The second light-hole miniband of a GaAs/AlGaAs superlattice with four layers in 20.5 nm

At zero in-plane momentum, a light hole's envelope u(z) has H = −(d/dz) p (d/dz) + V, with p = (38.1/m) meV nm² for a relative mass m. These model layers repeat without end:

layer | material | d (nm) | V (meV) | m
1 | Al0.3Ga0.7As | 3 | 150 | 0.12
2 | GaAs | 7 | 0 | 0.09
3 | Al0.3Ga0.7As | 3.5 | 150 | 0.12
4 | GaAs | 7 | 0 | 0.09

Enclose miniband 2 for all Bloch vectors, in meV.

All bounds are rounded outwards (lower ones down, upper ones up). Widths, gaps and percentages come from the printed bounds.

A free (Neumann) cut lets u jump, so it can only lower the levels. A hard (Dirichlet) one forces u = 0, and can only raise them. Neither leaves any dependence on the Bloch vector. Cutting all four interfaces leaves boxes with levels V + p(jπ/d)², from j = 0 if free and j = 1 if hard. Here p ≈ 317.5, 423.3, 317.5, 423.3 and pπ²/d² ≈ 348, 85.3, 256, 85.3. Rounded outwards, the free levels start 0, 0, 85 and the hard ones 86, 86, 342.

Cutting through the middles of layers 1 and 3 leaves two wells.

between layers | lowest free levels ≥ | lowest hard levels ≤
1 and 3 | 29.5, 113.4 | 41.0, 165.5
3 and 1 | 29.5, 113.4 | 41.0, 165.5

Sorted, these put miniband 2 in [29.5, 41.0] and miniband 3 above 113.4, which proves a gap between them.

Each level is certified by a count. A layer's solution with end values u and w gives ⟨H − E⟩ = a(u² + w²) − 2buw, where q = √(|E − V|/p), a = pq cot qd and b = pq/sin qd (hyperbolic if E < V). Adding these forms gives an exact Schur complement, a cyclic matrix in which neighbouring interfaces couple by −b (the last by +b if u is antiperiodic). So the levels below E number Σ ⌊qd/π⌋, over layers with E > V, plus that matrix's negative pivots (Wittrick–Williams).

By Floquet theory the bottom of miniband 2 is the second antiperiodic level. At E = 35.3, with p and q unrounded in the later columns:

layer | E − V | q | qd | a | b
1 | −114.7 | 0.6010 | 1.803 | 201.49 | 64.65
2 | 35.3 | 0.2888 | 2.021 | −59.14 | 135.80
3 | −114.7 | 0.6010 | 2.104 | 196.60 | 47.27
4 | 35.3 | 0.2888 | 2.021 | −59.14 | 135.80

From the interface before layer 1, the diagonal is 142.35, 142.35, 137.46, 137.46 and the corner entry 135.80. These rounded entries have pivots 142, 113, −25.8, 2.2, of the same signs as the exact ones, so the count is 0 + 1 = 1 and the bottom is above 35.3.

The top of miniband 2 is the second periodic level. At E = 41:

layer | E − V | q | qd | a | b
1 | −109 | 0.5859 | 1.758 | 197.43 | 66.12
2 | 41 | 0.3112 | 2.178 | −91.62 | 160.47
3 | −109 | 0.5859 | 2.051 | 192.29 | 48.67
4 | 41 | 0.3112 | 2.178 | −91.62 | 160.47

From the interface before layer 1, the diagonal is 105.81, 105.81, 100.67, 100.67 and the corner entry −160.47. These rounded entries have pivots 106, 64.5, −299, −0.87, of the same signs as the exact ones, so the count is 0 + 2 = 2 and the top is below 41.

Bisecting on the same count gives the levels for each choice of cut:

cut at | bottom ≥ | top ≤ | excess over the last row's width | time
every interface | 0 | 86 | 1433% | –
every barrier | 29.5 | 41.0 | 105% | 0.1 s
middle of layer 1 only | 33.70 | 40.99 | 30% | 30 ms on average
middle of layer 2 only | 34.5 | 113.5 | 1308% | –
middle of layer 3 only | 35.38 | 40.99 | none to these digits | –
middle of layer 4 only | 34.5 | 113.5 | 1308% | –
no cut | 35.38 | 40.99 | – | 20 ms

With no cut, the bottom is also at most 35.39 and the top at least 40.98, so the width lies in [5.59, 5.61]. Miniband 1 ends in [33.70, 33.71], so the gap below lies in [1.67, 1.69]. Miniband 3 starts in [113.46, 113.47], so the gap above lies in [72.47, 72.49].